A two-dimensional exciton moving across a magnetic field

An electron and a hole with mass ratio m_h/m_e = 1.5 have pseudomomentum K = 1.5 across a field B = 0.5, which puts their guiding centres K/B = 3 apart. In units with reduced mass and Coulomb coupling 1, their relative motion has H = ½(p + A)² + 0.03(x − 3)² + 0.03y² − 1/r, with A = (−0.05y, 0.05x). Enclose E, the lowest level, in the 2D continuum.

Bounds, including intermediate ones, are rounded outwards (lower ones down, upper ones up), and each ε up to which W ≥ 0 is proved is rounded down. Gaps and percentages come from the printed numbers.

Expanded, H = H₀ − 1/r with H₀ = ½p² + 0.03125r² − 0.18x + 0.05L_z + 0.27. Its normal modes have Ω⁴ − 0.13Ω² + 0.0036 = 0, or Ω = 0.2 and 0.3. So its spectrum starts at E₀ = 0.25.

By the diamagnetic inequality, 0.498(p + A)² − 1/r ≥ −2/0.996. The rest of H is at least 0.015, so E ≥ −1.994. Giving 0.445p² to the attraction puts its level n = 1/2 at −2/0.89. Then H₀ − 0.445p² has Ω⁴ − 0.01875Ω² + 1.914e-5 = 0, or Ω = 0.03292 and 0.1329; and a classical minimum of −0.1373, so it's at least −0.055. Together, E ≥ −2.303. From above, the trial function e^(−λr) with n, m = 1/2, 0 has ⟨H⟩ = 0.5λ² − 2λ + 0.27 + (3/64)/λ², and λ = 2 gives E ≤ −1.718.

To prove E ≥ ε, show that H − ε has no negative eigenvalue. For a share t of the kinetic energy, write H − ε = [t(p² + λ²)/2 − 1/r] + W. The bracket is diagonal in the Sturmians, which are Coulomb functions with the common exponent λ and ⟨1/r⟩ = 1. Its entries are tλn − 1, with n = radial nodes + |m| + ½, so only the first few are negative. If W ≥ 0, then W ≥ WP(PWP)⁻¹PW for any projector P (Aronszajn), and with P on a few Sturmians that leaves a finite matrix. For one function φ, with w = ⟨s, Wφ⟩ on each Sturmian s, the determinant changes sign, so that one negative eigenvalue is lifted, if ⟨φ, Wφ⟩ + Σw²/(tλn − 1) < 0. Sturmians left out of a table have w = 0.

Take t = 0.86, λ = 2 and ε = −1.723. Then H₀ − 0.43p² has Ω⁴ − 0.0225Ω² + 3.90625e-5 = 0, or Ω = 0.043541435 and 0.14354143; and a classical minimum of −0.09288, so it's at least 0.00066143. That is at least ε + tλ²/2 = −0.003, so W ≥ 0. For the single Sturmian φ with n, m = 1/2, 0, which L_z annihilates,
  Wφ = [0.14/r − 0.007 + 0.03125r² − 0.18x]φ.
The table has each operator's element between s and φ at λ = 1. By scaling, w is their sum with the weights −0.007/2 = −0.0035, 0.03125/2³ ≈ 0.0039063 and −0.18/2² = −0.045, plus 0.14 for s = φ.
s (n, m) | overlap | r² | x | w | tλn − 1 | w²/(tλn − 1)
1/2, 0 | 1/2 | 3/4 | 0 | 0.1412 | −0.14 | −0.1424
3/2, 0 | −1/2 | −9/4 | 0 | −0.007039 | 1.58 | 3.1e-5
3/2, 1 | 0 | 0 | 3√2/8 | −0.02386 | 1.58 | 3.6e-4
3/2, −1 | 0 | 0 | 3√2/8 | −0.02386 | 1.58 | 3.6e-4
5/2, 0 | 0 | 9/4 | 0 | 0.008789 | 3.3 | 2.3e-5
5/2, 1 | 0 | 0 | −√6/8 | 0.01378 | 3.3 | 5.8e-5
5/2, −1 | 0 | 0 | −√6/8 | 0.01378 | 3.3 | 5.8e-5
7/2, 0 | 0 | −3/4 | 0 | −0.002930 | 5.02 | 1.7e-6
The last column and ⟨φ, Wφ⟩ = 0.1412 add up to −3.1e-4 < 0. That lifts the bracket's only negative entry, so E ≥ −1.723.

Now P takes all Sturmians with n ≤ N. The upper bound is Rayleigh–Ritz's in the same shells, with its own λ, and both are checked in interval arithmetic.
N | functions | λ | t | lower | upper | gap/binding | seconds, given λ
1/2 | 1 | 2 | 0.86 | −1.72182 | −1.7182 | 0.0018 | 0.01
3/2 | 4 | 1.8 | 0.92 | −1.720985 | −1.72077 | 1.1e-4 | 0.01
5/2 | 9 | 2 | 0.86 | −1.7209522 | −1.7209461 | 3.1e-6 | 0.01
9/2 | 25 | 2 | 0.86 | −1.720950826 | −1.720950811 | 7.6e-9 | 0.02
The binding energy obeys 1.970950811 ≤ E₀ − E ≤ 1.970950826, and relative gaps use its lower end. The earlier lower bounds fall short of the best upper one by 14% (diamagnetic inequality), 30% (shared kinetic energy) and 0.10% (one-function projection).

Perturbation theory from −2 adds 0.2817188 at first order, and −1.516342e-4 (|m| = 0) and −0.002657813 (|m| = 1) at second order. Its total, −1.721091, is below the best lower bound by 0.0071% of the binding energy.

At N = 3/2 and λ = 1.8, a small t leaves more Sturmians with tλn < 1, and a large t makes W ≥ 0 fail sooner:
t | 1/(tλ) | W ≥ 0 is proved up to ε = | lower
0.09 | 6.17 | 0.091 | none found
0.2 | 2.78 | −0.104 | none found
0.5 | 1.11 | −0.645 | −1.72131
0.92 | 0.604 | −1.669 | −1.720985
0.93 | 0.597 | −1.7753 | −1.7753

The best Ritz function's moments (uncertified), with the first trial's in brackets, are ⟨1/r⟩ ≈ 4.01 (4.00), ⟨x²⟩ ≈ 0.187 (0.188), ⟨y²⟩ ≈ 0.184 (0.188), ⟨x⟩ ≈ 0.0283 (0) and ⟨L_z⟩ ≈ −5.60e-5 (0). The weights of abs(m) = 0 and 1 are 0.9988 and 0.0012.

Varying K/B, which leaves E₀ the same:
K/B | binding at least | at most
0.3 | 2.2357 | 2.2358
1.8 | 2.1421 | 2.1422
3 | 1.9709 | 1.9710
3.9 | 1.7864 | 1.7865

The lowest level of H + gx is concave in g, and its slope is the mean ⟨x⟩. So the chords between lower bounds at ±g and E ≤ −1.720950811 enclose that mean.
g | lower at g | lower at −g | mean ≥ | ≤
0.05 | −1.719738205 | −1.722567552 | 0.0242 | 0.0324
0.005 | −1.720811542 | −1.721094149 | 0.02785 | 0.02867
0.0005 | −1.720936716 | −1.720964977 | 0.02819 | 0.02834
The exciton's velocity is dE/dK = 0.12·(3 − ⟨x⟩), so 0.356599 ≤ dE/dK ≤ 0.356618, against 0.36 without the field.